Vibrational levels v = 0 to 4 of ¹²³Sb¹²⁷I

The ³Σ⁻ state of ¹²³Sb¹²⁷I, not rotating and with electron spin ignored, is modelled in cm⁻¹ on the whole line by

H = −0.4563 d²/dx² + V, V = 21910y² + 200y³ + 1100y⁴ + 300y⁵ + 400y⁶, y = 1 − e⁻ˣ < 1.

Here x = 1.3(r − 2.721) for a bond length r in Å, and the reduced mass 62.436 u gives the kinetic coefficient K = 0.4563. V was fitted to CCSD(T)/def2-TZVPP energies from 2.49 to 3.04 Å (rms error 0.08 cm⁻¹ about its unrounded minimum) and made to keep a single well outside that range; the rounded numbers define H.

Enclose the eigenvalues E₀ < … < E₄. Could a single Morse curve have these 5 levels? All claims are about this model, not about experiment.

Bounds, including derived ones and any figure marked "at least", are rounded outwards (lower ones down, upper ones up). Unless stated otherwise, widths and differences come from the printed numbers.

A lower bound on E₄ from a trial function needs one on E₅ first. The Morse curve M = 21900y² lies under V, since V − M ≈ 10y² + 200y³ + 1100y⁴ + 300y⁵ + 400y⁶ is never negative for y ≤ 1 (Sturm's theorem). Its levels, 199.9297(v + ½) − 0.4563(v + ½)², are lower bounds by the min–max principle: E₀ ≥ 99.8, E₁ ≥ 298.8, E₂ ≥ 496.9, E₃ ≥ 694.1, E₄ ≥ 890.4 and E₅ ≥ 1085.8.

As trial functions take φ_v = exp(−(218.886 − v)x − 219.36e⁻ˣ) L_v^(437.772 − 2v)(438.72e⁻ˣ), with L a Laguerre polynomial. They are the eigenfunctions of a Morse curve close to 21957(y + 0.000119)², and their mean energies ε and variances σ² are rational. Kato's inequalities, ε − σ²/(β − ε) ≤ E_v ≤ ε + σ²/(ε − α) for E_(v−1) ≤ α < ε < β ≤ E_(v+1), pass each level's best bound so far to its neighbour. Going down, the first step is 891.486179 − 0.23633/(1085.8 − 891.486179) for E₄. Going up from E₀ ≤ 99.89202, the first step is 299.035944 + 0.09475/199.143924 for E₁.

v | ε | σ² | lower | upper
0 | 99.892014 | 0.04825 | 99.89177 | 99.89202
1 | 299.035944 | 0.09475 | 299.03546 | 299.03643
2 | 497.349218 | 0.09493 | 497.34873 | 497.34970
3 | 694.832435 | 0.1085 | 694.83188 | 694.83299
4 | 891.486179 | 0.23633 | 891.48496 | 891.48739

Lehmann's method uses all functions at once: if (H − λ)(H − 1085.8) is negative on a j-dimensional space, at least j levels lie between λ and 1085.8, and as at most 5 lie below that, E_(5−j) > λ. Take exp(−(214.886 + k)x − 219.36e⁻ˣ) for k = 0, …, N − 1, which span φ₀ to φ₄ at N = 5. With Ritz values from above, the widths, in parts per million of the fundamental (199.1 cm⁻¹), are as follows. The first row is the table above, and the others are taken before rounding. Only the first row's time includes optimizing the exponents.

functions | E₀ | E₁ | E₂ | E₃ | E₄ | time
one each | 1.3 | 4.9 | 4.9 | 5.6 | 12 | 600 ms
N = 5 | <0.001 | 0.0045 | 0.38 | 1.1 | 5.5 | 6 ms
N = 9 | <0.001 | <0.001 | <0.001 | <0.001 | 0.057 | 7 ms
N = 13 | <0.001 | <0.001 | <0.001 | <0.001 | <0.001 | 20 ms

For v = 2, ε is provably below E_v (by 4.2×10⁻⁵), so the mean alone would have been a false upper bound. The best of these enclosures for ¹²³Sb¹²⁷I, rounded outwards, are:

v | E_v | E_v − 2E_(v−1) + E_(v−2)
0 | [99.89180, 99.89181] | –
1 | [299.03591, 299.03592] | –
2 | [497.34926, 497.34927] | [−0.83078, −0.83074]
3 | [694.83236, 694.83237] | [−0.83027, −0.83023]
4 | [891.48567, 891.48568] | [−0.82981, −0.82977]

A Morse spectrum has equal second differences, so these levels are not one. Extrapolating it from the lowest three gives 6E₂ − 8E₁ + 3E₀ for v = 4. That lies in [891.48360, 891.48377], and is too low by at least 0.0019 cm⁻¹.

Gaps and ratios use the printed bounds unless stated. Intermediate decimals and uncertified values are each rounded from full precision.